Be₂He⁹⁺ as an equilateral triangle: a two-sided bound from Temple's inequality, with the next level bounded by Sturmians

An electron moves around these fixed nuclei, with positions (x, y, z) in bohr:
  1: charge 2 at (0.294, 0, 0)
  2: charge 4 at (−0.018, 0.18, 0)
  3: charge 4 at (−0.018, −0.18, 0)
E is the ground-state energy. In atomic units, without the constant repulsion between the nuclei, H = −∇²/2 + V, where V is the sum over the nuclei of −(charge)/(distance from the nucleus). Write Δ for ∇².
A variational calculation with many Gaussians gives E ≈ −26.282 (computed). It guides the search, but the proof does not rely on it. The task is to bound E from both sides, without a basis set. Proved bounds are rounded outwards at each step, and the window comes from the printed bounds.

Let E₁ be the next level among states that are even in y and z, as the lowest one is. On these states (H − E)(H − E₁) ≥ 0, as no level lies between. For a trial state with mean ⟨H⟩ < E₁ and variance σ² = ⟨H²⟩ − ⟨H⟩², that gives
  ⟨H⟩ − σ²/(E₁ − ⟨H⟩) ≤ E ≤ ⟨H⟩ (Temple's inequality).
E₁ may be replaced by a proved lower bound that is still above ⟨H⟩, but not by a variational estimate, which is too high. So first bound E₁ from below.

Let T = (k² − ∇²)/2. By the Birman–Schwinger principle, H has as many levels below −k²/2 as −kT⁻¹V has eigenvalues above k. For one nucleus of charge Z, that operator's eigenvalues are Z/n, and its eigenfunctions are the Sturmians of shell n, which are hydrogen-like orbitals that all have the exponent k. Keep the shells n ≤ N on each nucleus, and raise its other eigenvalues to Z/(N + 1). In the inner product ⟨f|T|g⟩, that gives
  −kT⁻¹V ≤ C + F,
where the number C is the sum of Z/(N + 1) over the nuclei, and F is the sum of Z(1/n − 1/(N + 1)) times the projection on each shell that is kept. F has finite rank, so its eigenvalues are those of a small matrix of the Sturmians' overlaps. These are polynomials times exponentials, such as (1 + kR) exp(−kR) for two 1s Sturmians a distance R apart. If C plus F's second largest eigenvalue on these states is at most k, then E₁ ≥ −k²/2. Each step tries one more shell on each group of nuclei, up to N = 3, and keeps the best if it gains enough. Here are the smallest such k, rounded up, as shells are added, where N is listed for the groups of nuclei {1} and {2, 3}:
  N | size of the matrix | C | k | F's two largest eigenvalues | −k²/2, rounded down
  1, 1 | 2 | 5.000 | 5.71 | 3.077, 0.706 | −16.4
  2, 1 | 4 | 4.667 | 5.67 | 3.354, 0.999 | −16.1
  1, 2 | 5 | 3.667 | 5.13 | 4.474, 1.455 | −13.2 (kept)
One more step, not shown, raises the bound by less than 5% of its distance from the computed E, so it is not kept. At k = 5.13, the condition was verified in interval arithmetic, which proves E₁ ≥ −13.2.

Terms that are alike share a coefficient, and are written as sums:
  Σ is over all the nuclei
  Σ_A is over nucleus 1
  Σ_B is over nuclei 2 and 3
  Σ_K is over the pairs (1, 2) and (1, 3), 0.36 apart
  Σ_L is over the pair (2, 3), 0.36 apart
Inside a sum, a is the electron's distance from the first nucleus and b from the second. So |∇a| = 1 and Δa = 2/a, and c = ∇a·∇b is the cosine of the angle between the directions to the two nuclei. Also r² = x² + y² + z².

Now take ψ = P, with P a combination of Slater-like functions, so that Hψ = VP − ΔP/2. The variance is the mean square of Hψ/ψ − ⟨H⟩, the deviation of the local energy. The tables of regions show where that is large, but do not steer the search. Each round scans a fixed list of functions, with exponents and constants sized from the variational calculation, skipping any that are nearly combinations of those in use. Of the candidates that do not raise ⟨H⟩ too far, it keeps the one that gives the least σ². The others shown are sampled afterwards, favouring a low σ² or ⟨H⟩ but leaving out near-ties with the one kept. These rounds are only computed, and the last state is then treated rigorously.

Using the computed E, draw an exponent at random near 0.9√(−2E), and round it. Start with equal orbitals on all the nuclei, P = Σ(exp(−6.3a)).
Then ⟨H⟩ ≈ −25.1 and σ² ≈ 140. Temple's correction is about 140/12 ≈ 12.

Round 1. The variance comes from these regions:
  region | probability | share of σ² | mean deviation there
  within 0.1 of nucleus 1 | 4% | 68% | 33
  within 0.1 of nucleus 2 or 3 | 8% | 13% | 6
  in between | 85% | 19% | −2
  over 0.5 from every nucleus | 3% | under 0.5% | 0.8
Some of the candidates have these Laplacians:
  f = x exp(−10√(0.05 + r²)), Δf = (100r²x/(0.05 + r²) + 10r²x/((0.05 + r²)√(0.05 + r²)) − 50x/√(0.05 + r²)) exp(−10√(0.05 + r²)).
  f = Σ_L(exp(−3.15a − 3.15b)), Δf = Σ_L((−6.3/a − 6.3/b + 19.845(1 + c)) exp(−3.15a − 3.15b)).
  f = x² exp(−10√(0.2 + r²)), Δf = (2 + 100r²x²/(0.2 + r²) + 10r²x²/((0.2 + r²)√(0.2 + r²)) − 70x²/√(0.2 + r²)) exp(−10√(0.2 + r²)).
  f = Σ_K((a − b)² exp(−3.15a − 3.15b)), Δf = Σ_K((4(a − b)/a − 6.3(a − b)²/a − 4(a − b)/b − 6.3(a − b)²/b + 4(1 − c) + 19.845(1 + c)(a − b)²) exp(−3.15a − 3.15b)).
  f = Σ_K(exp(−3.15a − 6.3b)), Δf = Σ_K((−6.3/a − 12.6/b + 9.9225(5 + 4c)) exp(−3.15a − 6.3b)).
  f = Σ_K((b − a) exp(−6.3b)), Δf = Σ_K((−2/a + 2/b − 12.6(b − a)/b + 12.6(c − 1) + 39.69(b − a)) exp(−6.3b)).
With the coefficients that minimize σ² for each of the 90 candidates, the results include:
  function | its coefficient | ⟨H⟩ | σ²
  x exp(−10√(0.05 + r²)) | 10 | −24.70 | 132
  Σ_L(exp(−3.15a − 3.15b)) | 8.3 | −26.16 | 7.50
  x² exp(−10√(0.2 + r²)) | 320 | −24.31 | 126
  Σ_K((a − b)² exp(−3.15a − 3.15b)) | −6.6 | −25.87 | 12.2
  Σ_K(exp(−3.15a − 6.3b)) | 2.5 | −25.31 | 111
  Σ_K((b − a) exp(−6.3b)) | 0.48 | −24.82 | 128
Keep Σ_L(exp(−3.15a − 3.15b)). Rounded, P = Σ(exp(−6.3a)) + 8 Σ_L(exp(−3.15a − 3.15b)).
Then ⟨H⟩ ≈ −26.17 and σ² ≈ 7.5. Temple's correction is about 7.5/13 ≈ 0.58.

Round 2. The variance comes from these regions:
  region | probability | share of σ² | mean deviation there
  within 0.1 of nucleus 1 | 1% | 27% | 4
  within 0.1 of nucleus 2 or 3 | 8% | 16% | −1.8
  in between | 87% | 55% | within ±0.05
  over 0.5 from every nucleus | 4% | 2% | 2.1
Some of the candidates have these Laplacians:
  f = Σ_A(a³ exp(−6.3a)), Δf = Σ_A((12a − 50.4a² + 39.69a³) exp(−6.3a)).
  f = Σ_K(exp(−3.15a − 3.15b)/(a + b)), Δf = Σ_K((−6.3/(a(a + b)) − 6.3/(b(a + b)) + 19.845(1 + c)/(a + b) − 2/(a(a + b)²) − 2/(b(a + b)²) + 12.6(1 + c)/(a + b)² + 4(1 + c)/(a + b)³) exp(−3.15a − 3.15b)).
  f = exp(−6.3√(0.05 + r²)), Δf = (39.69r²/(0.05 + r²) + 6.3r²/((0.05 + r²)√(0.05 + r²)) − 18.9/√(0.05 + r²)) exp(−6.3√(0.05 + r²)).
  f = Σ_K(exp(−1.26a − 5.04b)), Δf = Σ_K((−2.52/a − 10.08/b + 1.5876(17 + 8c)) exp(−1.26a − 5.04b)).
With the coefficients that minimize σ² for each of the 89 candidates, the results include:
  function | its coefficient | ⟨H⟩ | σ²
  Σ_A(a³ exp(−6.3a)) | −3.2 | −26.173 | 7.33
  Σ_K(exp(−3.15a − 3.15b)/(a + b)) | no gain (meaning under about 1%)
  exp(−6.3√(0.05 + r²)) | −1.6 | −26.153 | 6.93
  Σ_K((a − b)² exp(−3.15a − 3.15b)) | −5.3 | −26.236 | 2.04
  Σ_K(exp(−1.26a − 5.04b)) | 5.4 | −26.254 | 0.905
Keep Σ_K(exp(−1.26a − 5.04b)). Rounded, P = Σ(exp(−6.3a)) + 9 Σ_L(exp(−3.15a − 3.15b)) + 5 Σ_K(exp(−1.26a − 5.04b)).
Then ⟨H⟩ ≈ −26.254 and σ² ≈ 0.92. Temple's correction is about 0.92/13 ≈ 0.071.

Round 3. The variance comes from these regions:
  region | probability | share of σ² | mean deviation there
  within 0.1 of nucleus 1 | 1% | 10% | −1.6
  within 0.1 of nucleus 2 or 3 | 9% | 11% | 0.2
  in between | 87% | 61% | −0.1
  over 0.5 from every nucleus | 3% | 18% | 2.1
Some of the candidates have these Laplacians:
  f = x² exp(−10√(0.05 + r²)), Δf = (2 + 100r²x²/(0.05 + r²) + 10r²x²/((0.05 + r²)√(0.05 + r²)) − 70x²/√(0.05 + r²)) exp(−10√(0.05 + r²)).
  f = x exp(−6.3√(0.2 + r²))/(0.2 + r²), Δf = (−31.5x/((0.2 + r²)√(0.2 + r²)) − 10x/(0.2 + r²)² + 39.69r²x/(0.2 + r²)² + 31.5r²x/((0.2 + r²)²√(0.2 + r²)) + 8r²x/(0.2 + r²)³) exp(−6.3√(0.2 + r²)).
  f = Σ_L(exp(−5a − 5b)), Δf = Σ_L((−10/a − 10/b + 50 + 50c) exp(−5a − 5b)).
  f = Σ_L(b² exp(−6.3a) + a² exp(−6.3b)), Δf = Σ_L((6 − 12.6b²/a + 39.69b² − 25.2bc) exp(−6.3a) + (6 − 12.6a²/b + 39.69a² − 25.2ac) exp(−6.3b)).
  f = r² exp(−6.3√(0.2 + r²)), Δf = (6 + 39.69r⁴/(0.2 + r²) + 6.3r⁴/((0.2 + r²)√(0.2 + r²)) − 44.1r²/√(0.2 + r²)) exp(−6.3√(0.2 + r²)).
With the coefficients that minimize σ² for each of the 88 candidates, the results include:
  function | its coefficient | ⟨H⟩ | σ²
  x² exp(−10√(0.05 + r²)) | 21 | −26.253 | 0.864
  x exp(−6.3√(0.2 + r²))/(0.2 + r²) | 3.3 | −26.261 | 0.754
  Σ_L(exp(−5a − 5b)) | −0.49 | −26.252 | 0.893
  Σ_L(b² exp(−6.3a) + a² exp(−6.3b)) | −1.8 | −26.275 | 0.620
  r² exp(−6.3√(0.2 + r²)) | −14 | −26.272 | 0.578
  Σ_K((a − b)² exp(−3.15a − 3.15b)) | −4.0 | −26.259 | 0.638
Keep r² exp(−6.3√(0.2 + r²)). Rounded, P = Σ(exp(−6.3a)) + 9 Σ_L(exp(−3.15a − 3.15b)) + 5.5 Σ_K(exp(−1.26a − 5.04b)) − 14r² exp(−6.3√(0.2 + r²)).
Then ⟨H⟩ ≈ −26.273 and σ² ≈ 0.58. Temple's correction is about 0.58/13 ≈ 0.045.

Round 4. The variance comes from these regions:
  region | probability | share of σ² | mean deviation there
  within 0.1 of nucleus 1 | 1% | 13% | −1.5
  within 0.1 of nucleus 2 or 3 | 9% | 29% | 0.7
  in between | 87% | 56% | −0.1
  over 0.5 from every nucleus | 3% | 2% | 0.1
Some of the candidates have these Laplacians:
  f = Σ_B(a³ exp(−6.3a)), Δf = Σ_B((12a − 50.4a² + 39.69a³) exp(−6.3a)).
  f = Σ_K((a + b) exp(−3.15a − 3.15b)), Δf = Σ_K((2/a − 6.3(a + b)/a + 2/b − 6.3(a + b)/b − 12.6(1 + c) + 19.845(1 + c)(a + b)) exp(−3.15a − 3.15b)).
  f = Σ_K(ab exp(−10a − 10b)), Δf = Σ_K((2a/b + 2b/a − 20a(2 + c) − 20b(2 + c) + 2c + 200ab(1 + c)) exp(−10a − 10b)).
With the coefficients that minimize σ² for each of the 87 candidates, the results include:
  function | its coefficient | ⟨H⟩ | σ²
  Σ_B(a³ exp(−6.3a)) | 5.9 | −26.2737 | 0.548
  Σ_K((a + b) exp(−3.15a − 3.15b)) | 0.79 | −26.2748 | 0.447
  Σ_K((a − b)² exp(−3.15a − 3.15b)) | −4.2 | −26.2796 | 0.237
  Σ_K(ab exp(−10a − 10b)) | 84 | −26.2785 | 0.306
Keep Σ_K((a − b)² exp(−3.15a − 3.15b)). Rounded, P = Σ(exp(−6.3a)) + 4 Σ_L(exp(−3.15a − 3.15b)) + 1.8 Σ_K(exp(−1.26a − 5.04b)) − 7r² exp(−6.3√(0.2 + r²)) − 4 Σ_K((a − b)² exp(−3.15a − 3.15b)).
Then ⟨H⟩ ≈ −26.280 and σ² ≈ 0.24. Temple's correction is about 0.24/13 ≈ 0.018.

Round 5. The variance comes from these regions:
  region | probability | share of σ² | mean deviation there
  within 0.1 of nucleus 1 | 1% | 22% | −0.2
  within 0.1 of nucleus 2 or 3 | 9% | 23% | −0.2
  in between | 87% | 49% | 0.02
  over 0.5 from every nucleus | 3% | 6% | −0.1
Some of the candidates have these Laplacians:
  f = Σ_L(exp(−10a − 10b)), Δf = Σ_L((−20/a − 20/b + 200 + 200c) exp(−10a − 10b)).
  f = Σ_K((a² − b²) exp(−10a)), Δf = Σ_K((−60a + 20b²/a + 100a² − 100b² + 40bc) exp(−10a)).
  f = x exp(−10√(0.2 + r²)), Δf = (100r²x/(0.2 + r²) + 10r²x/((0.2 + r²)√(0.2 + r²)) − 50x/√(0.2 + r²)) exp(−10√(0.2 + r²)).
  f = Σ_B(a exp(−20a)), Δf = Σ_B((2/a − 80 + 400a) exp(−20a)).
  f = Σ_K((a − b) exp(−6.3a)), Δf = Σ_K((2/a − 12.6(a − b)/a − 2/b + 12.6(c − 1) + 39.69(a − b)) exp(−6.3a)).
With the coefficients that minimize σ² for each of the 85 candidates, the results include:
  function | its coefficient | ⟨H⟩ | σ²
  Σ_L(exp(−10a − 10b)) | −0.69 | −26.2796 | 0.217
  Σ_K((a² − b²) exp(−10a)) | 0.39 | −26.2803 | 0.158
  x exp(−10√(0.2 + r²)) | no gain
  Σ_B(a exp(−20a)) | 0.13 | −26.2795 | 0.232
  Σ_K(ab exp(−10a − 10b)) | 25 | −26.2799 | 0.195
  Σ_K((a − b) exp(−6.3a)) | 0.20 | −26.2805 | 0.151
Keep Σ_K((a − b) exp(−6.3a)). Rounded, P = Σ(exp(−6.3a)) + 3 Σ_L(exp(−3.15a − 3.15b)) + 0.8 Σ_K(exp(−1.26a − 5.04b)) − 5r² exp(−6.3√(0.2 + r²)) − 3.5 Σ_K((a − b)² exp(−3.15a − 3.15b)) + 0.2 Σ_K((a − b) exp(−6.3a)).
Then ⟨H⟩ ≈ −26.280 and σ² ≈ 0.15. Temple's correction is about 0.15/13 ≈ 0.012.
One more round still finds a gain, but only five rounds were planned, so stop here.

For the last state kept, integration with interval arithmetic on boxes, with separate bounds at the nuclei and far away, gives −26.2815 ≤ ⟨H⟩ ≤ −26.2794 and σ² ≤ 0.155. Temple's correction is at most 0.155/13.0 ≤ 0.0120, which proves −26.2935 ≤ E ≤ −26.2794, a window of 0.014.